Interstitial ordering on the pyrochlore lattice, with V₁, V₂, V₃′, W₁ and W₂

The infinite pyrochlore lattice has sites (0,0,0), (1,1,0), (1,0,1), (0,1,1), repeated with periods (2,2,0), (2,0,2) and (0,2,2), with metric R² = x² + y² + z². Each site has an occupation n = 0 or 1, and H = Σ V nᵢnⱼ + Σ W nᵢnⱼnₖ, counting each pair once, with couplings labelled by symmetry class. The particles model guest atoms in the octahedral sites of a spinel framework, ignoring any lower symmetry of the host. W₁ acts on every image of the equilateral triangle (0,0,0), (1,1,0), (1,0,1) (2 per site). W₂ acts on every image of the triangle (−1,−1,0), (0,0,0), (1,0,1) (6 per site).

class | R² | example | pairs per site
1 | 2 | (0,0,0) to (1,1,0) | 3
2 | 6 | (0,0,0) to (2,−1,1) | 6
3′ | 8 | (0,0,0) to (2,2,0), a site at its midpoint | 3

Bound the least energy per site E₀ at each filling θ from 0 to 1/2, for (V₁, V₂, V₃′, W₁, W₂) = (6, 1, 1, 3, −1) and (12, −5, 5, −1, −1).

With spatial averages θ = ⟨n⟩, P = ⟨nᵢnⱼ⟩ and T = ⟨nᵢnⱼnₖ⟩, the energy per site is E = 3V₁P₁ + 6V₂P₂ + 3V₃′P₃′ + 2W₁T₁ + 6W₂T₂. An inequality that holds in every state of a small cluster can be averaged over all the cluster's symmetry images. That makes it a linear constraint on these moments in any configuration, periodic or not. Below, a, b, c, … are the values on a cluster's sites, in order, and brackets give the classes of their pairs. Coexisting domains of two structures attain the chord between their points (θ, E). Kanamori's method proves a chord to be E₀ by writing E minus the chord as a sum of nonnegative terms.

For (6, 1, 1, 3, −1), E = 18P₁ + 6P₂ + 3P₃′ + 6T₁ − 6T₂. A search of periodic cells suggests these structures, with moments (θ, P₁, P₂, P₃′, T₁, T₂):
I: the empty lattice; (0, 0, 0, 0, 0, 0); E = 0
II: particles only at (1,1,−4), (3,1,−2), (1,3,−2), (0,0,0), (5,1,0), (3,3,0), (1,5,0), (−2,3,1), (5,3,2), (3,5,2), (3,0,3), (0,3,3), (−1,−1,4), (2,3,5), with periods (6,6,0), (6,0,6), (0,6,6) (108-site cell); (7/54, 0, 0, 0, 0, 0); E = 0
III: particles only at (0,0,0), (5,1,0), (3,3,0), (1,5,0), (0,3,3), with periods (2,0,2), (2,6,−4), (−2,6,4) (36-site cell); (5/36, 0, 0, 1/108, 0, 0); E = 1/36
IV: particles only at (2,0,−2), (1,3,−2), (4,3,−1), (1,−3,0), (0,0,0), (5,1,0), (−2,2,0), (1,5,0), (−2,−1,1), (2,−1,1), (3,2,1), (−4,2,2), (4,−1,3), (−1,0,3), (1,2,3), (1,4,5), (0,0,12), with periods (8,2,2), (2,8,2), (2,2,8) (108-site cell); (17/108, 0, 1/54, 0, 0, 0); E = 1/9
V: particles only where 3x + z ≡ 1 mod 6 (12-site cell); (1/6, 0, 0, 1/18, 0, 0); E = 1/6
VI: particles only where x + y − z ≡ 2 mod 4 (4-site cell); (1/4, 0, 0, 1/4, 0, 0); E = 3/4
VII: particles only at (0,0,−4), (1,1,−4), (−2,2,−4), (−1,3,−4), (2,3,−3), (0,5,−3), (1,−1,−2), (−1,1,−2), (3,1,−2), (1,3,−2), (3,0,−1), (1,2,−1), (0,0,0), (−2,2,0), (3,3,0), (1,5,0), (0,1,1), (−1,2,1), (2,3,1), (1,4,1), (0,−2,2), (2,0,2), (1,−2,3), (3,0,3), (−2,1,3), (1,2,3), (−1,3,4), (3,3,4), (1,0,5), (0,1,5), (3,2,5), (1,4,5), (0,−2,6), (2,0,6), (−1,0,7), (−2,1,7), (1,2,7), (0,3,7), with periods (4,4,0), (4,−4,0), (0,0,12) (96-site cell); (19/48, 7/72, 23/144, 11/72, 0, 11/288); E = 47/16
VIII: particles only at (1,0,−3), (0,1,−3), (2,0,−2), (−1,1,−2), (3,1,−2), (1,3,−2), (1,−2,−1), (1,2,−1), (0,0,0), (−1,3,0), (3,3,0), (1,5,0), (2,−1,1), (1,0,1), (3,2,1), (0,5,1), (−2,0,2), (0,2,2), (1,−2,3), (−1,0,3), (3,0,3), (1,2,3), (1,1,4), (3,3,4), (2,−1,5), (−1,2,5), with periods (4,4,0), (4,−4,0), (4,0,8) (64-site cell); (13/32, 5/48, 1/6, 1/6, 0, 1/24); E = 25/8
IX: particles only where 2x + y ≡ 0, 3 mod 4 (8-site cell); (1/2, 1/6, 1/3, 1/6, 0, 1/12); E = 5

On the triangle a (−1,−1,0), b (0,0,0), c (1,0,1) [ab, bc in class 1; abc in T₂], ⟨ab(1−c) + bc(1−a)⟩ = 2P₁ − 2T₂, so L₁ = P₁ − T₂ ≥ 0.
Chord I–II is exact, as E = 6L₁ + 12P₁ + 6P₂ + 3P₃′ + 6T₁ ≥ 0.
On the 7-site cluster a (2,1,−1), b (1,2,−1), c (0,0,0), d (1,1,0), e (2,2,0), f (1,0,1), g (0,1,1) [ab, ad, ae, bd, be, cd, cf, cg, de, df, dg, fg in class 1; ac, af, bc, bg, ef, eg in 2; ag, bf, ce in 3′], the integer N = a+b+c+d+e+f+g has ⟨N⟩ = 7θ and ⟨N²⟩ = 7θ + 24P₁ + 12P₂ + 6P₃′, so (N−1)(N−2) ≥ 0 gives L₂ = 1 − 7θ + 12P₁ + 6P₂ + 3P₃′ ≥ 0.
Chord II–III is not proved: E − (3θ − 3/7) = 6L₁ + (3/7)L₂ + (48/7)P₁ + (24/7)P₂ + (12/7)P₃′ + 6T₁ ≥ 0 falls 5/126 short.
Chord III–IV is not proved: E − ((9/2)θ − 9/14) = 6L₁ + (9/14)L₂ + (30/7)P₁ + (15/7)P₂ + (15/14)P₃′ + 6T₁ ≥ 0 falls 23/504 short, at moments (1/7, 0, 0, 0, 0, 0) for which no structure was found.
Chord IV–V is not proved: E − (6θ − 6/7) = 6L₁ + (6/7)L₂ + (12/7)P₁ + (6/7)P₂ + (3/7)P₃′ + 6T₁ ≥ 0 falls 1/42 short.
Chord V–VI is exact, as E − (7θ − 1) = 6L₁ + L₂ + 6T₁ ≥ 0.
On a (2,1,−1), b (1,2,−1), c (0,0,0), d (1,1,0), e (2,2,0), f (1,0,1), g (0,1,1), add these lines, whose means follow the arrows:
  −2(a + b + c + e + f + g) − 3d → −15θ
  2(ad + bd + cd + de + df + dg) + ab + ae + be + cf + cg + fg → 18P₁
  ac + af + bc + bg + ef + eg → 6P₂
  ag + bf + ce → 3P₃′
  −(abd + ade + bde + cdf + cdg + dfg) → −6T₁
  −(acd + adf + bcd + bdg + def + deg) → −6T₂
Over 2⁷ states the least sum is −3, so L₃ = 1 − 5θ + 6P₁ + 2P₂ + P₃′ − 2T₁ − 2T₂ ≥ 0.
Chord VI–VII is exact, as E − (15θ − 3) = 3L₃ + 12T₁ ≥ 0.
On the regular tetrahedron a (0,0,0), b (1,1,0), c (1,0,1), d (0,1,1) [all pairs in class 1], N = a+b+c+d has ⟨N⟩ = 4θ and ⟨N²⟩ = 4θ + 12P₁, so (N−1)(N−2) ≥ 0 gives L₄ = 1 − 4θ + 6P₁ ≥ 0.
On the sites of L₃, add:
  −2(a + b + c + e + f + g) − 4d → −16θ
  2(ad + bd + cd + de + df + dg) → 12P₁
  ac + af + bc + bg + ef + eg → 6P₂
  ag + bf + ce → 3P₃′
  2(abe + cfg) → 4T₁
  −(acd + adf + bcd + bdg + def + deg) → −6T₂
Over 2⁷ states the least sum is −4, so L₅ = 4 − 16θ + 12P₁ + 6P₂ + 3P₃′ + 4T₁ − 6T₂ ≥ 0.
Chord VII–VIII is not proved: E − (18θ − 21/5) = (6/5)L₃ + (3/5)L₄ + (3/5)L₅ + 6T₁ ≥ 0 falls 1/80 short.
Chord VIII–IX is exact, as E − (20θ − 5) = L₄ + L₅ + 2T₁ ≥ 0.

So at chemical potential μ the ground state has θ = 1/4 for 7 < μ < 15. This leaves out the structures next to an unproved chord. A linear program at fixed θ also bounds E₀, starting from the range that the one-site moment leaves each term alone (Fréchet's inequalities). The table gives its bound at the θ of II, III, IV, V, VI, VII, VIII and IX as larger clusters are admitted, and the worst gap there, relative to the 7/4 by which IX beats a random arrangement with the same θ, which has E = 27/4.

θ | 7/54 | 5/36 | 17/108 | 1/6 | 1/4 | 19/48 | 13/32 | 1/2 | gap
each term alone (Fréchet) | −7/9 | −5/6 | −17/18 | −1 | −3/2 | −19/8 | −39/16 | −3 | 457%
plus L on ≤ 3 sites | 0 | 0 | 0 | 0 | 0 | 0 | 0 | 0 | 286%
plus L on ≤ 4 sites | 0 | 0 | 0 | 0 | 0 | 7/6 | 5/4 | 2 | 171%
plus L on ≤ 7 sites | 0 | 0 | 11/108 | 1/6 | 3/4 | 47/16 | 25/8 | 5 | 1.6%

For (12, −5, 5, −1, −1), E = 36P₁ − 30P₂ + 15P₃′ − 2T₁ − 6T₂. The candidates are:
I: θ = 0, E = 0
X: particles only at (0,0,0), (2,3,1), (3,1,2), (1,2,3), with periods (4,0,0), (0,4,0), (0,0,4) (16-site cell); (1/4, 0, 1/8, 0, 0, 0); E = −15/4
IX: θ = 1/2, E = −2

On (0,0,0), (1,1,0), (2,−1,1) [ab in 1; ac, bc in 2], (a+b−c)(a+b−c−1) ≥ 0 gives L₆ = θ + P₁ − 2P₂ ≥ 0.
On (0,0,0), (1,1,0), (1,0,1) [all pairs in class 1; abc in T₁], ⟨ab(1−c) + ac(1−b) + bc(1−a)⟩ = 3P₁ − 3T₁, so L₇ = P₁ − T₁ ≥ 0.
Chord I–X is exact, as E + 15θ = 6L₁ + 15L₆ + 2L₇ + 13P₁ + 15P₃′ ≥ 0.
On a (3,0,−1), b (1,2,−1), c (0,0,0), d (1,1,0), e (2,2,0), f (2,−1,1), g (0,1,1), k (2,0,2), add:
  2g + d + f → 4θ
  cd + de − (bd + cg) → 0, in class 1
  −(ad + bg + cf + df + dk + eg + gk) → −7P₂
  ab + ce + fg → 3P₃′
  ak − ef → 0, in a further class 4, with R² = 10
  bk − ag → 0, in a further class 5, with R² = 14
Over 2⁸ states the least sum is 0, so L₈ = 4θ − 7P₂ + 3P₃′ ≥ 0.
On a (2,1,−1), b (3,−1,0), c (0,0,0), d (1,1,0), e (2,2,0), f (2,−1,1), g (1,0,1), k (0,1,1), l (1,−1,2), m (2,0,2), add:
  −(f + g + m) − 2(c + d) → −7θ
  4gk + 2(cd + cg + dg + dk + fg + gm) + ad + ck + de + fm − 2gl → 18P₁
  −2(bg + eg + ek + kl) → −8P₂
  2bl + ak + ce + cm + fk → 6P₃′
  2be − (am + ef) → 0, in class 4
  2el − 2bk → 0, in class 5
  −(cdg + cgk + dgk + fgm) − 2cdk → −6T₁
  −(acd + cfg + dek + dfg + dgm + gkm) → −6T₂
Over 2¹⁰ states the least sum is −3, so L₉ = 3 − 7θ + 18P₁ − 8P₂ + 6P₃′ − 6T₁ − 6T₂ ≥ 0.
On the sites of L₉, add:
  k − (d + m) − 2(f + l) → −5θ
  3(gk + gm) + 2(cg + fg + fl) + ad + bf + dg + dk + fm + lm → 18P₁
  ab − (ac + ag + bm) − 2(eg + ek + kl) − 3bg → −11P₂
  3bl + ak + cm → 5P₃′
  2be − (am + bc) → 0, in class 4
  2el − 2bk → 0, in class 5
  −(fgl + fgm + flm + glm) → −4T₁
  −(cfg + cgl + dfg + dgm + gkl + gkm) → −6T₂
Over 2¹⁰ states the least sum is −3, so L₁₀ = 3 − 5θ + 18P₁ − 11P₂ + 5P₃′ − 4T₁ − 6T₂ ≥ 0.
Chord X–IX is not proved: E − (7θ − 232/37) = (116/37)L₄ + (5/37)L₅ + (241/74)L₈ + (1/2)L₉ + (27/74)L₁₀ + (71/37)T₁ ≥ 0 falls 57/74 short, at moments (16/37, 9/74, 10/37, 2/37, 0, 2/37) for which no structure was found.
At θ = 1/2 the linear program's bound, with Fréchet's inequalities always kept, drops from −275/101 to −211/68 without L₄, −45/16 without L₅, −93/25 without L₈, −203/74 without L₉ and −83/30 without L₁₀. No other single L matters there.

The searches whose results were kept took 6 s.